Ground-state energy in 5 dimensions of matter with the Yukawa repulsion exp(−5r)/r

Identical classical particles lie in 5 dimensions at mean density 1, with the pair energy v(r) = exp(−5r)/r. Bound e₀, the infimum of the energy per particle e over all periodic configurations, with any cell and any number of particles in it.

Bounds are rounded outwards (lower ones down, upper ones up). Gaps come from the printed bounds.

The potential is a mixture of Gaussians, v = ∫ exp(−τr²) dμ with dμ = exp(−6.25/τ) dτ/√(πτ). Each is positive and has a positive transform, so it contributes at least the larger of 0 and [(π/τ)^(5/2) − 1]/2. So split v at τ = π into the narrow part s and the wide part w, with ŵ(k) = ∫₀^π (π/τ)^(5/2) exp(−π²k²/τ) dμ. Poisson summation gives
e = b + ½ Σ n s(r) + ½ Σ m ŵ(k),
where n is the mean number of partners at distance r, m ≥ 0 is the Bragg intensity at |k| > 0 (1 for each reciprocal vector of a lattice), and transforms use exp(−2πik·x). Both sums are nonnegative, as in Onsager's argument, so e₀ ≥ b = [ŵ(0) − w(0)]/2 ≈ (0.1033065 − 0.043173)/2, which rounds down to 0.030066.

The lowest six of 8 crystals, with both sums taken over all shells and their tails bounded:
crystal | first two r (n) | ½ Σ n s | first two k (m) | ½ Σ m ŵ | e, at most
D₅ | 1.231 (40), 1.741 (90) | 0.00624 | 1.149 (10), 1.284 (32) | 0.00408 | 0.04039
D₅* | 1.149 (10), 1.284 (32) | 0.00641 | 1.231 (40), 1.741 (90) | 0.00402 | 0.04050
A₅⁺³ | 1.202 (30), 1.473 (30) | 0.00650 | 1.176 (20), 1.358 (30) | 0.00417 | 0.04074
A₅⁺² | 1.176 (20), 1.358 (30) | 0.00656 | 1.202 (30), 1.473 (30) | 0.00415 | 0.04078
A₅ | 1.182 (30), 1.672 (90) | 0.00751 | 1.092 (12), 1.381 (30) | 0.00492 | 0.04250
A₅* | 1.092 (12), 1.381 (30) | 0.00814 | 1.182 (30), 1.672 (90) | 0.00471 | 0.04292

The sums can't both be small. For any radial Schwartz function g, Σ n g(r) − Σ m ĝ(k) = ĝ(0) − g(0), so g ≤ s and ĝ ≥ −ŵ give Cohn and Kumar's bound e₀ ≥ b + [ĝ(0) − g(0)]/2. One shell, the same in r and k, satisfies this identity for every cubic in x = πr² times e⁻ˣ if 8x² − 54x + 63 = 0 and n = m = eˣ/((4/5)x − 1). The larger root is x = 5.250, so r = 1.2927 and n = 59.552. A cubic can thus gain at most (59.552/2)(0.00016929 + 0.00011283), which rounds up to 0.00841. With x = πr² and y = πk², the transform takes x, x², x³ times e⁻ˣ to 2.5 − y, 8.75 − 7y + y², 39.375 − 47.25y + 13.5y² − y³ times e⁻ʸ. So
g = (−0.000369 + 0.00258x + 0.00405x² − 0.000641x³) e⁻ˣ has
ĝ = (0.016279125 − 0.00064275y − 0.0046035y² + 0.000641y³) e⁻ʸ.
Interval arithmetic proves both inequalities for this pair, which gains 0.0083240625: e₀ ≥ 0.0383.

Optimized polynomials, verified in the same way. Gaps are relative to the upper bound. The shells (uncertified) are the first with a weight over 0.001 in the relaxed optimum, the cheapest n, m ≥ 0 that obey Poisson's formula to that degree. No configuration need have them.
degree | r (n) | k (m) | lower bound | gap | seconds
3 | 1.293 (59.6) | 1.293 (59.6) | 0.03846 | 4.8% | 0.07
7 | 1.265 (49.9), 1.967 (270) | 1.265 (49.9), 1.967 (270) | 0.03925 | 2.8% | 0.1
11 | 1.262 (48.9), 1.929 (217) | 1.262 (48.9), 1.929 (217) | 0.03934 | 2.6% | 0.1
19 | 1.261 (48.6), 1.915 (199) | 1.261 (48.6), 1.915 (199) | 0.03936 | 2.6% | 0.1
31 | 1.261 (48.6), 1.915 (198) | 1.261 (48.6), 1.915 (198) | 0.03936 | 2.6% | 0.3
So 0.03936 ≤ e₀ ≤ 0.04039.

On the D₅ crystal, the slack n (s − g)/2 or m (ŵ + ĝ)/2 of the last g is shared as 8.1% at r = 1.231, 18.3% at r = 1.741, 3.0% at r = 2.132, 37.6% at k = 1.149, 2.2% at k = 1.284, 27.4% at k = 1.625 and 3.4% farther out.

With the g of degree 31, Σ n (s − g) is at most twice the gap of 0.00103 in any configuration at least as good as the best crystal here. For r ≤ 1, s − g ≥ 0.0012, so a particle averages at most 1.8 partners there, where an ideal gas has 5.3.